The zero-point energy of springs on a triangle with a tail

Each site has a position x and a momentum p = −i∂/∂x. Enclose the lowest eigenvalue E₀ of
  (a) 2H = Σ pᵢ² + 3x₁² + 3x₂² + x₃² + 3x₄² + 3(x₁ − x₂)² + 2(x₁ − x₃)² + 2(x₂ − x₃)² + 2(x₃ − x₄)²
  (b) 2H = Σ pᵢ² + 3x₁² + 3x₂² + 3x₃² + 3x₄² + 4(x₁ − x₂)² + 4(x₁ − x₃)² + 4(x₂ − x₃)² + 4(x₃ − x₄)²
  (c) 2H = Σ pᵢ² + x₁² + x₂² + x₃² + x₄² + (x₁ − x₂)² + (x₁ − x₃)² + (x₂ − x₃)² + (x₃ − x₄)²

Bounds are rounded outwards (lower ones down, upper ones up), and the rounded matrix W has its diagonal lowered where the proof needs it. Percentages come from the rounded numbers as printed.

(a) The potential is xᵀKx/2, with K = [[8, −3, −2, 0], [−3, 8, −2, 0], [−2, −2, 7, −2], [0, 0, −2, 5]]. Dropping the springs gives E₀ ≥ 1/2 + 3√3/2 ≥ 3.0980, and a product of Gaussians gives E₀ ≤ ½Σ√Kᵢᵢ = 2√2 + √5/2 + √7/2 ≤ 5.2694. The exact answer is ½ tr √K, so let W be a rounded, symmetric √K. With A = ∇ + Wx and R = K − W², 2H = A†·A + ΣWᵢᵢ + xᵀRx. If R is diagonally dominant then R ⪰ 0, and ½ tr W is a lower bound. The energy of the state exp(−xᵀWx/2) exceeds that by ¼ tr(RW⁻¹), which is at most (tr R)/(4w) if W ⪰ w > 0.

Take W = [[2.6, −0.6, −0.4, 0], [−0.6, 2.6, −0.4, 0], [−0.4, −0.4, 2.4, −0.4], [0, 0, −0.4, 2]].
Then R = [[0.72, −0.04, −0.24, −0.16], [−0.04, 0.72, −0.24, −0.16], [−0.24, −0.24, 0.76, −0.24], [−0.16, −0.16, −0.24, 0.84]], whose diagonal dominates by 0.28, 0.28, 0.04, 0.28. So E₀ ≥ 4.8. Gershgorin's discs give w = 1.2, and E₀ ≤ 4.8 + 3.04/(4·1.2) = 163/30 ≤ 5.4334, which does not improve on the earlier upper bound.

Take W = [[2.7, −0.6, −0.45, −0.05], [−0.6, 2.7, −0.45, −0.05], [−0.45, −0.45, 2.5, −0.45], [−0.05, −0.05, −0.45, 2.15]].
Then R = [[0.145, 0.035, 0.0475, 0.01], [0.035, 0.145, 0.0475, 0.01], [0.0475, 0.0475, 0.1425, 0.0475], [0.01, 0.01, 0.0475, 0.17]], whose diagonal dominates by 0.0525, 0.0525, 0, 0.1025. So E₀ ≥ 5.025. Gershgorin's discs give w = 1.15, and E₀ ≤ 5.025 + 0.6025/(4·1.15) = 9487/1840 ≤ 5.1560.

Hence 5.025 ≤ E₀ ≤ 5.1560, a gap of 6.4% of the upper bound on what the springs add (5.156 − 3.098 = 2.058). Numerically (uncertified) E₀ ≈ 5.0997, so the lower bound has 57% of the slack.

(b) Now K = [[11, −4, −4, 0], [−4, 11, −4, 0], [−4, −4, 15, −4], [0, 0, −4, 7]]. Without springs, E₀ ≥ 2√3 ≥ 3.4641, and a product of Gaussians gives E₀ ≤ ½Σ√Kᵢᵢ = √7/2 + √11 + √15/2 ≤ 6.5760.

Keeping only the diagonal and the bonds, take W = [[3, −0.7, −0.7, 0], [−0.7, 3, −0.7, 0], [−0.7, −0.7, 3.5, −0.7], [0, 0, −0.7, 2.3]].
Then R = [[1.02, −0.29, 0.06, −0.49], [−0.29, 1.02, 0.06, −0.49], [0.06, 0.06, 1.28, 0.06], [−0.49, −0.49, 0.06, 1.22]], whose diagonal dominates by 0.18, 0.18, 1.1, 0.18. So E₀ ≥ 5.9. Gershgorin's discs give w = 1.4, and E₀ ≤ 5.9 + 4.54/(4·1.4) = 1879/280 ≤ 6.7108, which does not improve on the earlier upper bound.

Take W = [[3.16, −0.7, −0.66, −0.08], [−0.7, 3.16, −0.66, −0.08], [−0.66, −0.66, 3.68, −0.66], [−0.08, −0.08, −0.66, 2.54]].
Then R = [[0.0824, −0.018, −0.0004, −0.0356], [−0.018, 0.0824, −0.0004, −0.0356], [−0.0004, −0.0004, 0.1508, −0.0004], [−0.0356, −0.0356, −0.0004, 0.1]], whose diagonal dominates by 0.0284, 0.0284, 0.1496, 0.0284. So E₀ ≥ 6.27. Gershgorin's discs give w = 1.7, and E₀ ≤ 6.27 + 0.4156/(4·1.7) ≤ 6.3312.

Hence 6.27 ≤ E₀ ≤ 6.3312, a gap of 2.1% of the upper bound on what the springs add (6.3312 − 3.4641 = 2.8671). Numerically E₀ ≈ 6.3048, so the lower bound has 57% of the slack.

(c) Now K = [[3, −1, −1, 0], [−1, 3, −1, 0], [−1, −1, 4, −1], [0, 0, −1, 2]]. Without springs, E₀ ≥ 2, and a product of Gaussians gives E₀ ≤ ½Σ√Kᵢᵢ = 1 + √2/2 + √3 ≤ 3.4392.

Take W = [[1.6, −0.3, −0.3, 0], [−0.3, 1.6, −0.3, 0], [−0.3, −0.3, 1.9, −0.3], [0, 0, −0.3, 1.3]].
Then R = [[0.26, −0.13, −0.04, −0.09], [−0.13, 0.26, −0.04, −0.09], [−0.04, −0.04, 0.12, −0.04], [−0.09, −0.09, −0.04, 0.22]], whose diagonal dominates by 0, 0, 0, 0. So E₀ ≥ 3.2. Gershgorin's discs give w = 1, and E₀ ≤ 3.2 + 0.86/(4·1) = 3.415.

Hence 3.2 ≤ E₀ ≤ 3.415, a gap of 15% of the upper bound on what the springs add (3.415 − 2 = 1.415). Numerically E₀ ≈ 3.3251, so the lower bound has 58% of the slack.